³¹P in the s1/2–d3/2 shell model with a Gaussian force, spin 1/2

³¹P is modelled as one proton and two neutrons outside an inert ²⁸Si core, in the finite basis of the orbits 1s1/2 and 0d3/2 at ε = 0 and 1.3 MeV. They interact only through the force v exp(−r₁₂²/(0.6 b)²), for oscillator orbitals of length b, with v = −60, −60, 0 and 0 MeV in triplet-even, singlet-even, triplet-odd and singlet-odd states. Bound E, the lowest of the 6 levels with spin I = 1/2.

Bounds are rounded outwards (lower ones down, upper ones up). Gaps come from the printed numbers.

Diagonal elements of the interaction V, in MeV:
s1/2–s1/2, J = 0, 1: −1.68, −1.68
s1/2–d3/2, J = 1, 2: −1.19, −0.72 (T = 0) and 0, −0.48 (T = 1)
d3/2–d3/2, J = 0…3: −1.37, −0.91, −0.32, −1.14
Between J = 0 pairs in s1/2, d3/2, V ≈ [−1.68, −0.54; −0.54, −1.37].

Average over all determinants of protons (s1/2)¹, neutrons (s1/2)². Pair counts times means of the unrounded V, isospin 0 then 1, are 1.5·(−1.683) + 1.5·(−1.683) for s1/2–s1/2. With Σε = 0, this centroid, taken without regard to spin, is −5.05.

H is the sum over 3 pairs of V + (ε₁ + ε₂)/2, whose lowest eigenvalues, with their (J, T), are at least −1.848 (0, 1), −1.716 (1, 0), −0.802 (1, 0) and −0.066 (2, 0). So E ≥ 3·(−1.848) ≥ −5.55.

Minimizing ⟨H⟩ over two-body density matrices that obey necessary conditions gives a lower bound. Coupled to good angular momentum, the matrix has 15 entries, with ⟨I²⟩ = 3/4 and ⟨T²⟩ ≥ 3/4. D, Q and G require ⟨O†O⟩ ≥ 0 for O = aa, a†a† and a†a, and T1 and T2 require ⟨O†O + OO†⟩ ≥ 0 for a†a†a† and a†a†a, in blocks labelled by the rank and isospin of O. Where a row's optimum clearly violates a block not yet imposed, one is named.
conditions | blocks, largest size | E ≥ | gap | violated eigenvalue | time
D | 6, 3 | −5.257 | 4.5% | G(2, 0): −0.0087 | 20 ms
DQ | 12, 3 | −5.257 | 4.5% | G(2, 0): −0.0087 | 20 ms
DG | 14, 4 | −5.216 | 2.6% | T2(5/2, 1/2): −0.0081 | 30 ms
DQG | 20, 4 | −5.216 | 2.6% | T2(5/2, 1/2): −0.0081 | 40 ms
+T1 | 27, 5 | −5.216 | 2.6% | T2(1/2, 1/2): −0.0057 | 30 ms
+T2 | 36, 17 | −5.192 | 1.4% | – | 80 ms
From above, diagonalization (21 states, 9 ms) gives −5.162. So −5.192 ≤ E ≤ −5.162 MeV, with the lower bound from the +T2 row, whose own certificate isn't printed. Gaps to that upper bound are shares of 2.09 MeV, the depth of V's lowest eigenvalue.

In the trial state, the DQG certificate's squares make up its gap of 0.054 MeV (D 52%, G 48%). Of its 8 G blocks, this matters most. Listed, from unrounded values, are the lowest eigenvalue at the DQ optimum, the MeV lost if the block is dropped, its squares' value in the trial state, and the main transitions in its leading square.
block | eigenvalue | loss | value | transitions
(2, 0) | −0.01 | 0.040 | 0.02 | 97% d3/2→s1/2

The orbits' occupations (uncertified), and the number of pairs in the fullest J = 0 isotriplet:
optimum | s1/2 | d3/2 | pairs
DQ | 2.89 | 0.11 | 1.50
DQG | 2.90 | 0.10 | 1.50
+T1 | 2.91 | 0.09 | 1.50
+T2 | 2.93 | 0.07 | 1.49
diagonalization | 2.95 | 0.05 | 1.48

The lowest level of each of these spins, with the same H, has these two lower bounds and upper bound:
I | DQG | +T2 | E ≤
1/2 | −5.22 | −5.20 | −5.16
3/2 | −4.25 | −4.13 | −2.34
5/2 | −2.42 | −2.31 | −1.50
7/2 | 0.17 | 0.28 | 0.29
Above the I = 1/2 level, I = 3/2 lies at 1.03 to 2.86, I = 5/2 lies at 2.85 to 3.70 and I = 7/2 lies at 5.44 to 5.49 MeV.